33 particles with the inverse-cube repulsion 1/r³ in a periodic 2D cell

33 identical classical particles lie in a periodic cell of area 33, which is a square. They and their images interact by v(r) = 1/r³. Enclose e₀, the least value of the energy per particle e.

Bounds, including those on the frustration, are rounded outwards (lower ones down, upper ones up). Gaps come from the printed bounds.

The edges are 5.745, 5.745, and the wave exp(2πik·x) with indices (n₁ n₂) has k² = q/33, where q = n₁² + n₂². Take Ewald's split v = s + w with s = ∫ exp(−τr²) τ^(1/2) dτ/Γ(3/2) over τ > π, and let a hat denote the Fourier transform. Then e = b + ½ Σ s(r) + ½ Σ m ŵ(k). The first sum is over a particle's partners and images, averaged over particles, and the second over k ≠ 0, with m = |Σ exp(2πik·x)|²/1089. The constant is b = [ŵ(0) − w(0)]/2 = 4.18879. Both sums are nonnegative, so e₀ ≥ 4.188.

A Bravais lattice fits if its reciprocal basis has integer indices with determinant ±33. The best found are:
basis | q | first three r (partners) | ½ Σ s | ½ Σ m ŵ | e, at most
(5 −3) (1 6) | 34, 37 | 1.015 (2), 1.059 (2), 1.168 (2) | 0.1686 | 0.1093 | 4.4667
(5 2) (4 −5) | 29, 41 | 0.937 (2), 1.115 (2), 1.231 (2) | 0.21553 | 0.13305 | 4.5374
(1 5) (6 −3) | 26, 45 | 0.888 (2), 1.168 (2), 1.267 (2) | 0.2822 | 0.1654 | 4.637
(4 3) (3 −6) | 25, 45 | 0.87 (2), 1.168 (2), 1.326 (2) | 0.316 | 0.182 | 4.687
None of 304 numerical descents beats the first.

Following Delsarte and Yudin, move a function g(x) = Σ g_k cos(2πk·x)/33 from the first sum to the second. Both stay nonnegative if g lies below s summed over images and g_k ≥ −ŵ(k), and the bound rises by [g₀ − g(0)]/2. Linear programs find g, and Taylor bounds on boxes prove the inequality. Gaps are relative to the 0.278 between b and the upper bound. Unused waves have g_k = 0, so their ½ Σ m ŵ is dropped, which is listed for the best trial on the same scale. The relaxed (dual) optimum can give an unused wave an impossible m ≤ −0.002, and the first with k² < 5.5 is named.
q up to | waves | lower bound | gap | dropped | violated | seconds
10 | 36 | 4.221 | 88% | 39% | m(3 2) = −0.52 | 0.1
20 | 68 | 4.320 | 53% | 39% | m(4 3) = −0.22 | 0.3
36 | 112 | 4.340 | 46% | 20% | m(7 0) = −0.076 | 0.2
73 | 232 | 4.4461 | 7.4% | under 0.1% | m(7 5) = −0.20 | 0.3
109 | 348 | 4.4497 | 6.1% | under 0.1% | m(10 5) = −0.064 | 0.7
164 | 516 | 4.4498 | 6.1% | under 0.1% | m(11 7) = −0.020 | 0.6
So 4.4498 ≤ e₀ ≤ 4.4667.

Some waves of the best certificate, with m averaged over those related by symmetry (uncertified; 0 means zero within the solvers' tolerance):
indices | number | q | k | ŵ | ŵ + g_k | m, relaxed | m, trial
(1 0) | 4 | 1 | 0.174 | 6.87 | 7.49 | 0 | 0
(1 1) | 4 | 2 | 0.246 | 5.17 | 5.70 | 0 | 0
(2 0) | 4 | 4 | 0.348 | 3.32 | 3.71 | 0 | 0
(4 2) | 8 | 20 | 0.778 | 0.304 | 0.218 | 0 | 0
(4 3) | 8 | 25 | 0.870 | 0.162 | 0.0718 | 0 | 0
(5 0) | 4 | 25 | 0.870 | 0.162 | 0.0718 | 0 | 0
(5 1) | 8 | 26 | 0.888 | 0.143 | 0.0556 | 0 | 0
(5 2) | 8 | 29 | 0.937 | 0.0996 | 0.022 | 0 | 0
(4 4) | 4 | 32 | 0.985 | 0.0696 | 0.0041 | 0 | 0
(5 3) | 8 | 34 | 1.015 | 0.0550 | 0 | 0.099 | 0.25
(6 0) | 4 | 36 | 1.044 | 0.0435 | 2.3×10⁻⁶ | 0 | 0
(6 1) | 8 | 37 | 1.059 | 0.0388 | 0 | 0.28 | 0.25
(6 2) | 8 | 40 | 1.101 | 0.0274 | 0 | 0.16 | 0
(5 4) | 8 | 41 | 1.115 | 0.0245 | 0 | 0.22 | 0
(6 3) | 8 | 45 | 1.168 | 0.0155 | 0.0047 | 0 | 0.25
(7 0) | 4 | 49 | 1.219 | 0.00992 | 0.0092 | 0 | 0
(5 5) | 4 | 50 | 1.231 | 0.00887 | 0.010 | 0 | 0
(7 1) | 8 | 50 | 1.231 | 0.00887 | 0.010 | 0 | 0
(6 4) | 8 | 52 | 1.255 | 0.00711 | 0.012 | 0 | 0
(7 2) | 8 | 53 | 1.267 | 0.00636 | 0.012 | 0 | 0
Over all waves, and from unrounded values, the trial's ½ Σ (ŵ + g_k) m is 34% of the gap, with 28% from (6 3), and its pairs' s − g is the rest.

The infinite triangular crystal has e = 4.4464. This cell provably frustrates it, by between 0.0034 and 0.021 per particle.